H₄³⁺ as a long rectangle: a lower bound from the local energy of a combination of Slater functions

An electron moves around these fixed nuclei, with positions (x, y, z) in bohr:
  1: charge 1 at (1.2, 0.6, 0)
  2: charge 1 at (1.2, −0.6, 0)
  3: charge 1 at (−1.2, 0.6, 0)
  4: charge 1 at (−1.2, −0.6, 0)
E is the ground-state energy. In atomic units, without the constant repulsion between the nuclei, H = −∇²/2 + V, where V is the sum over the nuclei of −(charge)/(distance from the nucleus). Write Δ for ∇².
A variational calculation with many Gaussians gives E ≈ −2.3184 (computed). The task is to prove a lower bound without a basis set.

Terms that are alike share a coefficient, and are written as sums:
  Σ is over all the nuclei
  Σ_K is over the pairs (1, 2) and (3, 4), 1.2 apart
  Σ_L is over the pairs (1, 3) and (2, 4), 2.4 apart
  Σ_M is over the pairs (1, 4) and (2, 3), 2.7 apart
Inside a sum, a is the electron's distance from the first nucleus and b from the second. So |∇a| = 1 and Δa = 2/a, and c = ∇a·∇b is the cosine of the angle between the directions to the two nuclei. Also r² = x² + y² + z².

For a positive function P, which may have cusps but no kink across a surface, the local energy of φ = P is
  W = Hφ/φ = V − ΔP/(2P).
For any state ψ, integration by parts gives ⟨ψ|H − W|ψ⟩ = ∫|∇ψ − ψ∇φ/φ|²/2 ≥ 0, so E ≥ inf W (Barta's inequality). If P is a linear combination of fixed functions, W ≥ a given bound is one linear constraint on the coefficients for each point, so the best bound comes from linear programs, and needs no integrals. Only a few constraints are active. Adding a multiple of f to P changes W at the rate ((V − W)f − Δf/2)/P. The sum of these rates, weighted by the active constraints' Lagrange multipliers, is the rate at which the best bound starts to change, so it gives the coefficient's sign. The exception is an f that outgrows P far away, as a negative coefficient would then make P negative. Limits are for ε → 0⁺. Where W diverges, the constraint is that its leading coefficient is not negative, and the rates are those of that coefficient. The rates use the printed coefficients. Multipliers and optimized values are only computed. The multipliers add up to 1, apart from those where W diverges, and negligible ones are left out. “Proved” means that P > 0 and W ≥ the bound were verified for all configurations by interval arithmetic on boxes, with 1/r as a coordinate far away, and with each pole bounded through its coefficient. Proved bounds are rounded down, and the gaps and their percentages come from the bounds and E as printed.

Far away, W tends to −k²/2 if P falls off as exp(−kr), so the bound can only approach E if k ≤ √(−2E) ≈ 2.15. Start with equal orbitals on all the nuclei, P = Σ(exp(−1.9a)). At a nucleus, W has a pole with coefficient 1.9/P minus the charge. For one nucleus of each kind:
  nucleus 1: P ≈ 1.119, coefficient 0.698
No pole is negative, and E ≥ −3.38 is proved, which leaves a gap of 1.1 to the computed E. W is lowest at (0, 0, 0), 1.3 from nuclei 1, 2, 3 and 4, which is constraint (1).

Each new term comes from a scan of simple ones, with exponents and constants sized from the variational calculation. Every candidate in turn is added, with all the coefficients roughly optimized, and is set aside if that fails or makes them very large. One of the rest is picked by how close its bound comes to the computed E, with a penalty for a long formula. The other candidates shown are sampled afterwards, favouring those that gain, but leaving out any that beat it or nearly tie. Pairs of the candidates shown are tried too, though some may be skipped. A pair is kept only if it looks clearly better than those tried that include the term picked and have no tiny coefficient. The search also tries dropping a term that it added earlier. These tries are reported only when they are adopted.

Round 1. About 70 candidates are tried for a term βf, including these:
  f = Σ_L((a − b) exp(−1.9a) + (b − a) exp(−1.9b)), Δf = Σ_L((2/a − 3.8(a − b)/a − 2/b + 3.8(c − 1) + 3.61(a − b)) exp(−1.9a) + (−2/a + 2/b − 3.8(b − a)/b + 3.8(c − 1) + 3.61(b − a)) exp(−1.9b)).
  f = exp(−3√(3 + r²)), Δf = (9r²/(3 + r²) + 3r²/((3 + r²)√(3 + r²)) − 9/√(3 + r²)) exp(−3√(3 + r²)).
  f = Σ_M((a − b) exp(−1.9a) + (b − a) exp(−1.9b)), Δf = Σ_M((2/a − 3.8(a − b)/a − 2/b + 3.8(c − 1) + 3.61(a − b)) exp(−1.9a) + (−2/a + 2/b − 3.8(b − a)/b + 3.8(c − 1) + 3.61(b − a)) exp(−1.9b)).
  f = exp(−3√(1 + r²)), Δf = (9r²/(1 + r²) + 3r²/((1 + r²)√(1 + r²)) − 9/√(1 + r²)) exp(−3√(1 + r²)).
With all the coefficients optimized again:
  f | rate at (1) | best β | bound
  Σ_L((a − b) exp(−1.9a) + (b − a) exp(−1.9b)) | 3.0 | 0.17 | −2.87
  exp(−3√(3 + r²)) | 0.053 | 26 | −2.95
  Σ_M((a − b) exp(−1.9a) + (b − a) exp(−1.9b)) | 3.8 | 0.22 | −2.65
  exp(−3√(1 + r²)) | 0.78 | 2.5 | −2.98
Keep Σ_M((a − b) exp(−1.9a) + (b − a) exp(−1.9b)), so that P = Σ(exp(−1.9a)) + β Σ_M((a − b) exp(−1.9a) + (b − a) exp(−1.9b)).
With β = 0.2, E ≥ −2.66 is proved, which leaves a gap of 0.34.

Round 2. About 70 candidates are tried for a term γf, including these:
  f = Σ_L(b² exp(−1.9a) + a² exp(−1.9b)), Δf = Σ_L((6 − 3.8b²/a + 3.61b² − 7.6bc) exp(−1.9a) + (6 − 3.8a²/b + 3.61a² − 7.6ac) exp(−1.9b)). It outgrows P far away, so γ ≥ 0.
  f = Σ_K(exp(−1.9a − 0.95b) + exp(−0.95a − 1.9b)), Δf = Σ_K((−3.8/a − 1.9/b + 0.9025(5 + 4c)) exp(−1.9a − 0.95b) + (−1.9/a − 3.8/b + 0.9025(5 + 4c)) exp(−0.95a − 1.9b)).
  f = Σ_M(b exp(−1.9a) + a exp(−1.9b)), Δf = Σ_M((2/b − 3.8b/a + 3.61b − 3.8c) exp(−1.9a) + (2/a − 3.8a/b + 3.61a − 3.8c) exp(−1.9b)). It outgrows P far away, so γ ≥ 0.
  f = Σ(a² exp(−1.9a)), Δf = Σ((6 − 11.4a + 3.61a²) exp(−1.9a)). It outgrows P far away, so γ ≥ 0.
  f = Σ_K((a − b) exp(−1.9a) + (b − a) exp(−1.9b)), Δf = Σ_K((2/a − 3.8(a − b)/a − 2/b + 3.8(c − 1) + 3.61(a − b)) exp(−1.9a) + (−2/a + 2/b − 3.8(b − a)/b + 3.8(c − 1) + 3.61(b − a)) exp(−1.9b)).
  f = Σ_K(exp(−1.5a − 1.5b)), Δf = Σ_K((−3/a − 3/b + 4.5 + 4.5c) exp(−1.5a − 1.5b)).
With all the coefficients optimized again:
  f | best γ | bound
  Σ_L(b² exp(−1.9a) + a² exp(−1.9b)) | 0.018 | −2.53
  Σ_K(exp(−1.9a − 0.95b) + exp(−0.95a − 1.9b)) | 0.075 | −2.59
  Σ_M(b exp(−1.9a) + a exp(−1.9b)) | 0.095 | −2.61
  Σ(a² exp(−1.9a)) | no gain (meaning under about 1% of what is left to gain)
  Σ_K((a − b) exp(−1.9a) + (b − a) exp(−1.9b)) | 0.019 | −2.57
  Σ_K(exp(−1.5a − 1.5b)) | 0.14 | −2.59
Keep Σ_L(b² exp(−1.9a) + a² exp(−1.9b)), so that P = Σ(exp(−1.9a)) + β Σ_M((a − b) exp(−1.9a) + (b − a) exp(−1.9b)) + γ Σ_L(b² exp(−1.9a) + a² exp(−1.9b)).
With γ = 0.02 and β = 0.26, E ≥ −2.54 is proved, which leaves a gap of 0.22.

Round 3. So far k = 1.9. Try other values in P = Σ(exp(−ka)) + β Σ_M((a − b) exp(−ka) + (b − a) exp(−kb)) + γ Σ_L(b² exp(−ka) + a² exp(−kb)), optimizing the coefficients for each:
  k = 1.5: −2.813
  k = 1.7: −2.663
  k = 1.8: −2.582
  k = 1.9: −2.534
  k = 2: −2.583
  k = 2.1: −2.667
So k stays at 1.9.

Round 4. About 70 candidates are tried for a term δf, including these:
  f = Σ(a³ exp(−1.9a)), Δf = Σ((12a − 15.2a² + 3.61a³) exp(−1.9a)). It outgrows P far away, so δ ≥ 0.
  f = Σ_L((a² − b²) exp(−3a) + (b² − a²) exp(−3b)), Δf = Σ_L((−18a + 6b²/a + 9a² − 9b² + 12bc) exp(−3a) + (6a²/b − 18b − 9a² + 12ac + 9b²) exp(−3b)).
  f = Σ_M((a² − b²) exp(−3a) + (b² − a²) exp(−3b)), Δf = Σ_M((−18a + 6b²/a + 9a² − 9b² + 12bc) exp(−3a) + (6a²/b − 18b − 9a² + 12ac + 9b²) exp(−3b)).
  f = Σ(a² exp(−6a)), Δf = Σ((6 − 36a + 36a²) exp(−6a)).
  f = Σ_K(exp(−0.38a − 1.52b) + exp(−1.52a − 0.38b)), Δf = Σ_K((−0.76/a − 3.04/b + 0.1444(17 + 8c)) exp(−0.38a − 1.52b) + (−3.04/a − 0.76/b + 0.1444(17 + 8c)) exp(−1.52a − 0.38b)).
  f = exp(−1.9√(1 + r²)), Δf = (3.61r²/(1 + r²) + 1.9r²/((1 + r²)√(1 + r²)) − 5.7/√(1 + r²)) exp(−1.9√(1 + r²)).
With all the coefficients optimized again:
  f | best δ | bound
  Σ(a³ exp(−1.9a)) | no gain
  Σ_L((a² − b²) exp(−3a) + (b² − a²) exp(−3b)) | −0.013 | −2.484
  Σ_M((a² − b²) exp(−3a) + (b² − a²) exp(−3b)) | −0.0076 | −2.505
  Σ(a² exp(−6a)) | −0.12 | −2.528
  Σ_K(exp(−0.38a − 1.52b) + exp(−1.52a − 0.38b)) | no gain
  exp(−1.9√(1 + r²)) | 0.058 | −2.516
Some of their pairs, including the one that looked best, as δf + ηg:
  f | g | best δ, η | bound
  Σ_M((a² − b²) exp(−3a) + (b² − a²) exp(−3b)) | exp(−1.9√(1 + r²)) | −0.011, −0.061 | −2.500
  Σ_L((a² − b²) exp(−3a) + (b² − a²) exp(−3b)) | Σ_K(exp(−0.38a − 1.52b) + exp(−1.52a − 0.38b)) | −0.019, 0.035 | −2.467
  Σ_L((a² − b²) exp(−3a) + (b² − a²) exp(−3b)) | Σ(a² exp(−6a)) | −0.024, 0.37 | −2.462
  Σ_K(exp(−0.38a − 1.52b) + exp(−1.52a − 0.38b)) | exp(−1.9√(1 + r²)) | 0.33, 1.7 | −2.445
Keep Σ_K(exp(−0.38a − 1.52b) + exp(−1.52a − 0.38b)) and exp(−1.9√(1 + r²)), so that P = Σ(exp(−1.9a)) + β Σ_M((a − b) exp(−1.9a) + (b − a) exp(−1.9b)) + γ Σ_L(b² exp(−1.9a) + a² exp(−1.9b)) + δ Σ_K(exp(−0.38a − 1.52b) + exp(−1.52a − 0.38b)) + η exp(−1.9√(1 + r²)).
With η = 2, δ = 0.4, γ = 0.008 and β = 0.23, E ≥ −2.45 is proved, which leaves a gap of 0.13.
At the optimum, the active constraints are:
  (1) (0, 1.5, 0), 1.5 from nuclei 1 and 3: multiplier 0.64
  (2) (1.2, 0, 0.5), 0.78 from nuclei 1 and 2: multiplier 0.22
  (3) (1.5, 0.8, 0), 0.36 from nucleus 1: multiplier 0.14

Round 5. About 70 candidates are tried for a term ζf, including these:
  f = Σ_K((a + b)² exp(−0.95a − 0.95b)), Δf = Σ_K((4(a + b)/a − 1.9(a + b)²/a + 4(a + b)/b − 1.9(a + b)²/b + 4(1 + c) − 7.6(1 + c)(a + b) + 1.805(1 + c)(a + b)²) exp(−0.95a − 0.95b)).
  f = exp(−3√(1 + r²)).
  f = Σ(a² exp(−1.9a)).
  f = Σ_M(exp(−0.95a − 0.95b)), Δf = Σ_M((−1.9/a − 1.9/b + 1.805(1 + c)) exp(−0.95a − 0.95b)).
  f = Σ_M(b² exp(−1.9a) + a² exp(−1.9b)), Δf = Σ_M((6 − 3.8b²/a + 3.61b² − 7.6bc) exp(−1.9a) + (6 − 3.8a²/b + 3.61a² − 7.6ac) exp(−1.9b)).
  f = Σ(exp(−1.9a)/(3 + a)), Δf = Σ((−3.8/(a(3 + a)) + 3.61/(3 + a) − 2/(a(3 + a)²) + 3.8/(3 + a)² + 2/(3 + a)³) exp(−1.9a)).
One more from the sample is left out, because its weighted sum of rates is unreliable.
With all the coefficients optimized again:
  f | rates at (1), (2), (3) | weighted sum | best ζ | bound
  Σ_K((a + b)² exp(−0.95a − 0.95b)) | 2.1, −1.4, −2.0 | 0.76 | 0.038 | −2.435
  exp(−3√(1 + r²)) | −0.018, −0.019, −0.018 | −0.018 | −4.2 | −2.388
  Σ(a² exp(−1.9a)) | 1.2, −0.32, −1.9 | 0.43 | 0.055 | −2.436
  Σ_M(exp(−0.95a − 0.95b)) | 0.063, −0.024, −0.12 | 0.018 | 4.8 | −2.403
  Σ_M(b² exp(−1.9a) + a² exp(−1.9b)) | −2.0, −4.2, 22 | 0.88 | 0.029 | −2.434
  Σ(exp(−1.9a)/(3 + a)) | −0.082, −0.12, 0.48 | −0.012 | −0.65 | −2.436
Keep exp(−3√(1 + r²)), so that P = Σ(exp(−1.9a)) + β Σ_M((a − b) exp(−1.9a) + (b − a) exp(−1.9b)) + γ Σ_L(b² exp(−1.9a) + a² exp(−1.9b)) + δ Σ_K(exp(−0.38a − 1.52b) + exp(−1.52a − 0.38b)) + η exp(−1.9√(1 + r²)) + ζ exp(−3√(1 + r²)).
With ζ = −4, η = 2.9, δ = 0.58, γ = 0.01 and β = 0.231, E ≥ −2.39 is proved, which leaves a gap of 0.072.
At the optimum, the active constraints are:
  (1) (1, 0, 0.6), 0.87 from nuclei 1 and 2: multiplier 0.47
  (2) (1.43, 1.02, 0), 0.48 from nucleus 1: multiplier 0.25
  (3) (0.5, 1.3, 0), 0.99 from nucleus 1: multiplier 0.23
  (4) (0, 0, 0), 1.3 from nuclei 1, 2, 3 and 4: multiplier 0.05

Round 6. About 60 candidates are tried for a term κf, including these:
  f = Σ_M(ab exp(−1.5a − 1.5b)), Δf = Σ_M((2a/b + 2b/a − 6a − 6b + 2c + 4.5ab − 3ac − 3bc + 4.5abc) exp(−1.5a − 1.5b)).
  f = Σ_L(ab exp(−1.5a − 1.5b)), Δf = Σ_L((2a/b + 2b/a − 6a − 6b + 2c + 4.5ab − 3ac − 3bc + 4.5abc) exp(−1.5a − 1.5b)).
  f = Σ_L((a + b)² exp(−0.95a − 0.95b)), Δf = Σ_L((4(a + b)/a − 1.9(a + b)²/a + 4(a + b)/b − 1.9(a + b)²/b + 4(1 + c) − 7.6(1 + c)(a + b) + 1.805(1 + c)(a + b)²) exp(−0.95a − 0.95b)).
  f = y² exp(−1.9√(3 + r²))/(3 + r²), Δf = (2/(3 + r²) − 13.3y²/((3 + r²)√(3 + r²)) − 14y²/(3 + r²)² + 3.61r²y²/(3 + r²)² + 9.5r²y²/((3 + r²)²√(3 + r²)) + 8r²y²/(3 + r²)³) exp(−1.9√(3 + r²)).
  f = Σ(a³ exp(−1.9a)). It outgrows P far away, so κ ≥ 0.
  f = Σ_K(exp(−3a − 3b)), Δf = Σ_K((−6/a − 6/b + 18 + 18c) exp(−3a − 3b)).
With all the coefficients optimized again:
  f | rates at (1), (2), (3), (4) | weighted sum | best κ | bound
  Σ_M(ab exp(−1.5a − 1.5b)) | 0.015, −0.014, 0.032, 0.094 | 0.016 | 2.2 | −2.374
  Σ_L(ab exp(−1.5a − 1.5b)) | 0.0081, −0.013, 0.082, 0.074 | 0.023 | 1.8 | −2.376
  Σ_L((a + b)² exp(−0.95a − 0.95b)) | −0.21, −0.50, 0.80, −0.31 | −0.055 | no gain
  y² exp(−1.9√(3 + r²))/(3 + r²) | −0.0066, −0.0011, 0.027, −0.017 | 0.0020 | no gain
  Σ(a³ exp(−1.9a)) | −0.86, −1.7, 0.43, −0.079 | −0.73 | no gain
  Σ_K(exp(−3a − 3b)) | −0.027, −0.037, −0.0043, −0.0092 | −0.023 | −0.30 | −2.383
Keep Σ_M(ab exp(−1.5a − 1.5b)), so that P = Σ(exp(−1.9a)) + β Σ_M((a − b) exp(−1.9a) + (b − a) exp(−1.9b)) + γ Σ_L(b² exp(−1.9a) + a² exp(−1.9b)) + δ Σ_K(exp(−0.38a − 1.52b) + exp(−1.52a − 0.38b)) + η exp(−1.9√(1 + r²)) + ζ exp(−3√(1 + r²)) + κ Σ_M(ab exp(−1.5a − 1.5b)).
With κ = 2, ζ = −3, η = 2, δ = 0.65, γ = 0.007 and β = 0.225, E ≥ −2.376 is proved, which leaves a gap of 0.058.
At the optimum, the active constraints are:
  (1) (0.7, 0, 0), 0.78 from nuclei 1 and 2: multiplier 0.46
  (2) (0, 2.1, 0), 1.9 from nuclei 1 and 3: multiplier 0.31
  (3) (1.44, 0.94, 0), 0.42 from nucleus 1: multiplier 0.23

Round 7. About 60 candidates are tried for a term νf, including these:
  f = z² exp(−3√(3 + r²)), Δf = (2 + 9r²z²/(3 + r²) + 3r²z²/((3 + r²)√(3 + r²)) − 21z²/√(3 + r²)) exp(−3√(3 + r²)).
  f = z² exp(−3√(1 + r²)), Δf = (2 + 9r²z²/(1 + r²) + 3r²z²/((1 + r²)√(1 + r²)) − 21z²/√(1 + r²)) exp(−3√(1 + r²)).
  f = Σ_K((a + b) exp(−0.95a − 0.95b)), Δf = Σ_K((2/a − 1.9(a + b)/a + 2/b − 1.9(a + b)/b − 3.8(1 + c) + 1.805(1 + c)(a + b)) exp(−0.95a − 0.95b)).
  f = Σ_K((a − b) exp(−1.9a) + (b − a) exp(−1.9b)).
With all the coefficients optimized again:
  f | rates at (1), (2), (3) | weighted sum | best ν | bound
  z² exp(−3√(3 + r²)) | −0.0039, −0.0024, −0.0011 | −0.0028 | −3.0 | −2.367
  z² exp(−3√(1 + r²)) | −0.027, −0.0080, −0.0044 | −0.016 | −1.7 | −2.354
  Σ_K((a + b) exp(−0.95a − 0.95b)) | −0.17, 0.23, −0.037 | −0.015 | −0.062 | −2.373
  Σ_K((a − b) exp(−1.9a) + (b − a) exp(−1.9b)) | 1.1, 0.0026, −2.5 | −0.068 | −1.0 | −2.366
Keep z² exp(−3√(1 + r²)), so that P = Σ(exp(−1.9a)) + β Σ_M((a − b) exp(−1.9a) + (b − a) exp(−1.9b)) + γ Σ_L(b² exp(−1.9a) + a² exp(−1.9b)) + δ Σ_K(exp(−0.38a − 1.52b) + exp(−1.52a − 0.38b)) + η exp(−1.9√(1 + r²)) + ζ exp(−3√(1 + r²)) + κ Σ_M(ab exp(−1.5a − 1.5b)) + νz² exp(−3√(1 + r²)).
With ν = −1.7, κ = 2.6, ζ = −5, η = 2.92, δ = 0.77, γ = 0.006 and β = 0.213, E ≥ −2.356 is proved, which leaves a gap of 0.038.

In all, P = Σ(exp(−1.9a)) + 0.213 Σ_M((a − b) exp(−1.9a) + (b − a) exp(−1.9b)) + 0.006 Σ_L(b² exp(−1.9a) + a² exp(−1.9b)) + 0.77 Σ_K(exp(−0.38a − 1.52b) + exp(−1.52a − 0.38b)) + 2.92 exp(−1.9√(1 + r²)) − 5 exp(−3√(1 + r²)) + 2.6 Σ_M(ab exp(−1.5a − 1.5b)) − 1.7z² exp(−3√(1 + r²))
gives E ≥ −2.356. The gap is 1.6% of the binding energy, −E.